Slowest relaxation of a stirred mixture of 3 species

N particles react by
2A ⇌ A + B, k = 1 forward, 1 back
2A ⇌ 2B, k = 2 forward, 2 back
2A ⇌ B + C, k = 1 forward, 1 back
2A ⇌ 2C, k = 1 forward, 1 back
A + B ⇌ 2C, k = 1 forward, 1 back
A + C ⇌ B + C, k = 2 forward, 2 back
at rates k·nn′/N, or k·n(n − 1)/N for like reactants. Bound the master equation's least nonzero decay rate Δ, over all compositions, as N → ∞.

All bounds are rounded outwards (lower ones down, upper ones up). The percentage width comes from the printed bounds.

Write dp/dt = −Hp/N. Detailed balance holds at A:B:C = 1:1:1, so H is similar to a sum of positive terms hᵢⱼ, one for each pair of particles. Two particles: H = [[10,−1,0,−4,−1,−2], [−2,2,0,0,0,−2], [0,0,2,0,−2,0], [−4,0,0,4,0,0], [−2,0,−2,0,3,0], [−2,−1,0,0,0,4]] on AA,AB,AC,BB,BC,CC. So a pair term has norm at most 12.644.

Upper bounds. The fractions obey a′ = −9a² − 2ac + 4b² + 4bc + 3c², b′ = 6a² − 2ab + 2ac − 4b² − 3bc + c², c′ = 3a² + 2ab − bc − 4c². Near an equilibrium, linear observables are eigenfunctions up to an error of order 1/√N, so each nonzero eigenvalue x of the linearized dynamics is at least Δ. Its matrix is minus the Jacobian. For example, by composition A:B:C,
1:1:1 has [[20,−12,−8], [−12,13,−1], [−8,−1,9]]/3, x(3x² − 42x + 116) = 0, so Δ ≤ (21 − √93)/3 ≤ 3.78545.

Lower bounds. H² sums products of pair terms that coincide (≥ 0), share one particle (T) or are disjoint (R ≥ 0). If T + tR ≥ κH for n particles and some fixed t, averaging over the n-subsets of N particles gives T + tR(n − 3)/(N − 3) ≥ κH(N − 2)/(n − 2). For large N the left side is at most H², so Δ ≥ κ/(n − 2). For n = 3, κ is the least generalized eigenvalue away from the zero mode. On the class of connected states on which H acts:
AAA,AAB,AAC,ABB,ABC,ACC,BBB,BBC,BCC,CCC: H = [[30,−2,0,−4,−1,−2,0,0,0,0], [−6,14,0,−2,0,−2,−12,−2,−2,0], [0,0,14,0,−3,0,0,−4,−2,−6], [−12,−2,0,8,0,0,0,0,−2,0], [−6,0,−6,0,7,0,0,−4,0,−6], [−6,−2,0,0,0,8,0,0,−4,0], [0,−4,0,0,0,0,12,0,0,0], [0,−2,−4,0,−2,0,0,10,0,0], [0,−2,−2,−2,0,−4,0,0,10,0], [0,0,−2,0,−1,0,0,0,0,12]], T = [[606,−56,2,−92,−24,−46,24,8,20,6], [−168,132,12,−4,6,−16,−144,−22,−10,0], [6,12,106,4,−29,4,0,−28,−22,−60], [−276,−4,4,72,8,28,0,0,−24,0], [−144,12,−58,16,56,8,0,−32,8,−54], [−138,−16,4,28,4,58,24,4,−48,0], [24,−48,0,0,0,8,96,0,0,0], [24,−22,−28,0,−16,4,0,66,0,12], [60,−10,−22,−24,4,−48,0,0,76,0], [6,0,−20,0,−9,0,0,4,0,96]], κ = 0.3707
So Δ ≥ 0.370.

Lower bounds on Δ as n grows. Knabe's version uses only the n-particle gap ε and the pair term's norm, and the other columns are κ/(n − 2):
n | largest matrix | gap ε of H ≥ | Knabe (ε − 12.644)/(n − 2) | t = 0 | t = 1 | t = 100 | seconds
3 | 10 | 2.359 | none | 0.370 | 0.370 | 0.370 | 0.02
4 | 15 | 4.913 | none | 0.799 | 1.38 | 3.767 | 0.02
5 | 21 | 8.321 | none | 1.02 | 2.04 | 3.7781 | 0.02
7 | 36 | 17.72 | 1.0152 | 1.26 | 3.10 | 3.7819 | 0.03
10 | 66 | 33.42 | 2.597 | 1.41 | 3.62 | 3.7834 | 0.04
15 | 136 | 52.4 | 3.05 | 1.52 | 3.691 | 3.7843 | 0.09
25 | 351 | 90.29 | 3.37 | 1.61 | 3.733 | 3.78482 | 0.6

So 3.78482 ≤ Δ ≤ 3.78545, a width of 0.017% of the upper bound. A worst state (uncertified) at n = 25, t = 100 has mean composition 32:34:34%, against 33:33:33% (100% in all before rounding) for the best equilibrium above.